A perturbation series with a proved remainder for a particle on the 3-sphere

A particle on the unit 3-sphere has H = −∇² + V with V = gP and P = cos²θ (ħ²/2m = 1), where θ is the angle from a pole. E₀ is its lowest energy. Enclose E₀ for every g ≥ 0.

Bounds are rounded outwards (lower ones down, upper ones up). Percentage gaps come from the rounded numbers as printed.

The ground state has no node, so work among functions of θ alone. Here ∇²ψ = ψ″ + 2ψ′ cot θ, with weight sin²θ. Put c = cos θ ∈ [−1, 1].

For W = w(c) sin θ, E₀ lies between the extremes of the local energy of exp(−∫W), U = V + div W − W², where div W = 3cw − (1 − c²)dw/dc. Expand W = gW₁ + g²W₂, and make U constant order by order. At order k, div Wₖ must be a source's mean minus that source, where ⟨cⁿ⁺²⟩/⟨cⁿ⟩ = (n + 1)/(n + 4) and odd moments vanish.

Order 1. The source is P = c², with mean 1/4. So div W₁ = 1/4 − c² and W₁ = −(c/4) sin θ.

Order 2. The source is −W₁² = c⁴/16 − c²/16, with mean 1/128 − 1/64 = −1/128. So div W₂ = −c⁴/16 + c²/16 − 1/128 and W₂ = (c/128 − c³/96) sin θ.

What remains is U = g/4 − g²/128 + g³A − g⁴W₂², with A = −2W₁W₂ = c⁶/192 − 7c⁴/768 + c²/256. Now
  768A + 1/16 = 4c⁶ − 7c⁴ + 3c² + 1/16 = 4c²(c² − 7/8)² + (1/16)(1 − c²) ≥ 0
  2/5 − 768A = −4c⁶ + 7c⁴ − 3c² + 2/5 = 4(c² − 1/4)²(1 − c²) + (c² − 3/8)² + 3/320 ≥ 0
and as |cⁿ sin θ| ≤ √(nⁿ/(n + 1)ⁿ⁺¹), |W₂| ≤ (1/384)(3√3/4 + 3/2) ≤ √(1/18808). So
  g/4 − g²/128 − g³/12288 − g⁴/18808 ≤ E₀ ≤ g/4 − g²/128 + g³/1920

At three couplings, the last bounds on E₀ and their gap as a share of the second-order term are
g | lower | upper | numerical (uncertified) | size of that term | gap
1 | 0.24205 | 0.24271 | 0.24243 | 0.00781 | 8.5%
4 | 0.856 | 0.909 | 0.890 | 0.125 | 42%
16 | −1.9 | 4.2 | 2.7 | 2.00 | 305%